Quantum Max Cut on a graph with 6 vertices and 8 edges

On 6 qubits, hᵢⱼ = (1 − SWAPᵢⱼ)/2 projects on a singlet. Bound the top eigenvalue λ of Σ hᵢⱼ over the 8 edges 1–2, 2–3, 3–4, 3–5, 3–6, 4–5, 4–6, 5–6.

Bounds are rounded outwards (lower ones down, upper ones up). Percentages come from the printed bounds, and the share of λ that the matching achieves is rounded down.

Any state's score bounds λ from below. A maximum cut, {1,3,6} | {2,4,5}, misses 3–6, 4–5, and scores 6/2 as a product state. Singlets on the matching 1–2, 3–6, 4–5 leave 1/4 on the other edges, and score 3 + 5/4 = 4.25.

From above, a star of d edges has Σh ≤ (d+1)/2, so the positive parts of 2⟨h⟩ − 1 form a fractional matching. Its dual, yᵢ + yⱼ ≥ 1 with y = 1/2 on every vertex, gives λ ≤ (8 + 3)/2 = 5.5.

Squares of Hermitian operators are nonnegative, and expand by h² = h and {hᵢⱼ, hᵢₖ} = (hᵢⱼ + hᵢₖ − hⱼₖ)/2.
  (10 − 8h₁₂ − 5h₂₃)² = 100 − 76h₁₂ − 55h₂₃ − 20h₁₃, weight 8
  (8 − h₂₃ − 5(h₃₄ + h₃₅ + h₃₆))² = 64 − 7.5h₂₃ − 27.5(h₃₄ + h₃₅ + h₃₆) − 2.5(h₂₄ + h₂₅ + h₂₆) − 12.5(h₄₅ + h₄₆ + h₅₆), weight 22
  (3 − 2(h₄₅ + h₄₆ + h₅₆))² = 9 − 6(h₄₅ + h₄₆ + h₅₆), weight 55
The weighted sum is ≥ 0, with constant 8×100 + 22×64 + 55×9 = 2703. Dropping non-edges, each coefficient of −h should reach 605:
  1–2: 8×76 = 608
  2–3: 8×55 + 22×7.5 = 605
  3–4, 3–5, 3–6: 22×27.5 = 605
  4–5, 4–6, 5–6: 22×12.5 + 55×6 = 605
So λ ≤ 2703/605 < 4.4678.

Diagonalization certifies 4.36602 ≤ λ ≤ 4.36603. Measured from the lower end, the stars are 26% off and these squares 2.3%. At level k of a hierarchy, a semidefinite program finds the best sum of squares of degree-k polynomials in Paulis or swaps:
  Pauli level 1 (7 moments): λ ≤ 5.0001, 15% off
  swap level 1 (19 moments): λ ≤ 4.36603, <0.001% off
  Pauli level 2 (19 moments): λ ≤ 4.36603, <0.001% off
  swap level 2 (23 moments): λ ≤ 4.36603, <0.001% off

Total spin 3 scores 0. For each lower total spin S, the top eigenvalue, and its bound from swap level 1 with ⟨hS²⟩ = S(S+1)⟨h⟩ imposed:
  S = 2, irrep [5,1], dimension 6 − 1 = 5: x/2 ≈ 2.543, where x³ − 8x² + 16x − 6 = 0; bound 2.544
  S = 1, irrep [4,2], dimension 15 − 6 = 9: x/2 ≈ 3.707, where x² − 12x + 34 = 0; bound 3.799
  S = 0, irrep [3,3], dimension 20 − 15 = 5: x/2 ≈ 4.366, where x² − 14x + 46 = 0; bound 4.367
Only S = 0 has a bound reaching λ.

By the printed squares alone, the matching achieves 4.25/4.4678 ≥ 95.1% of λ.